Quantum Max Cut on a graph with 6 vertices and 8 edges

On 6 qubits, hᵢⱼ = (1 − SWAPᵢⱼ)/2 projects on a singlet. Bound the top eigenvalue λ of Σ hᵢⱼ over the 8 edges 1–2, 2–3, 2–6, 3–4, 3–5, 4–5, 4–6, 5–6.

Bounds are rounded outwards (lower ones down, upper ones up). Percentages come from the printed bounds, and the share of λ that the matching achieves is rounded down.

Any state's score bounds λ from below. A maximum cut, {1,3,6} | {2,4,5}, misses 4–5, and scores 7/2 as a product state. Singlets on the matching 1–2, 3–5, 4–6 leave 1/4 on the other edges, and score 3 + 5/4 = 4.25.

From above, a star of d edges has Σh ≤ (d+1)/2, so the positive parts of 2⟨h⟩ − 1 form a fractional matching. Its dual, yᵢ + yⱼ ≥ 1 with y = 1 on {2,4,5} (0 elsewhere), gives λ ≤ (8 + 3)/2 = 5.5.

Squares of Hermitian operators are nonnegative, and expand by h² = h and {hᵢⱼ, hᵢₖ} = (hᵢⱼ + hᵢₖ − hⱼₖ)/2. Images are under the 4 symmetries generated by (4 5) and (3 6).
  (3 − 2h₁₂ − (h₂₃ + h₂₆))² = 9 − 6h₁₂ − 3.5(h₂₃ + h₂₆) − (h₁₃ + h₁₆) − 0.5h₃₆, weight 53
  (10 − 3h₂₃ − 6(h₃₄ + h₃₅))² = 100 − 33h₂₃ − 57(h₃₄ + h₃₅) − 9(h₂₄ + h₂₅) − 18h₄₅, weight 4, 2 images
  (3 − 2(h₃₄ + h₃₅ + h₄₅))² = 9 − 6(h₃₄ + h₃₅ + h₄₅), weight 15, 2 images
The weighted sum is ≥ 0, with constant 53×9 + 2×4×100 + 2×15×9 = 1547. Dropping non-edges, each coefficient of −h should reach 318:
  1–2: 53×6 = 318
  2–3, 2–6: 53×3.5 + 4×33 = 317.5, short by 0.5 each
  3–4, 3–5, 4–6, 5–6: 4×57 + 15×6 = 318
  4–5: 2×4×18 + 2×15×6 = 324
Since h ≤ 1, λ ≤ (1547 + 1)/318 < 4.8680.

Diagonalization certifies 4.78077 ≤ λ ≤ 4.78078. Measured from the lower end, the stars are 15% off and these squares 1.8%. At level k of a hierarchy, a semidefinite program finds the best sum of squares of degree-k polynomials in Paulis or swaps:
  Pauli level 1 (8 moments): λ ≤ 6.5001, 36% off
  swap level 1 (25 moments): λ ≤ 4.78078, <0.001% off
  Pauli level 2 (25 moments): λ ≤ 4.78078, <0.001% off
  swap level 2 (31 moments, 0.1 s): λ ≤ 4.78078, <0.001% off

Total spin 3 scores 0. For each lower total spin S, the top eigenvalue, and its bound from swap level 1 with ⟨hS²⟩ = S(S+1)⟨h⟩ imposed:
  S = 2, irrep [5,1], dimension 6 − 1 = 5: x/2 ≈ 2.618, where x² − 6x + 4 = 0; bound 2.619
  S = 1, irrep [4,2], dimension 15 − 6 = 9: x/2 ≈ 4.217, where x³ − 17x² + 86x − 116 = 0; bound 4.223
  S = 0, irrep [3,3], dimension 20 − 15 = 5: x/2 ≈ 4.781, where x² − 15x + 52 = 0; bound 4.781
Only S = 0 has a bound reaching λ.

By the printed squares alone, the matching achieves 4.25/4.8680 ≥ 87.3% of λ.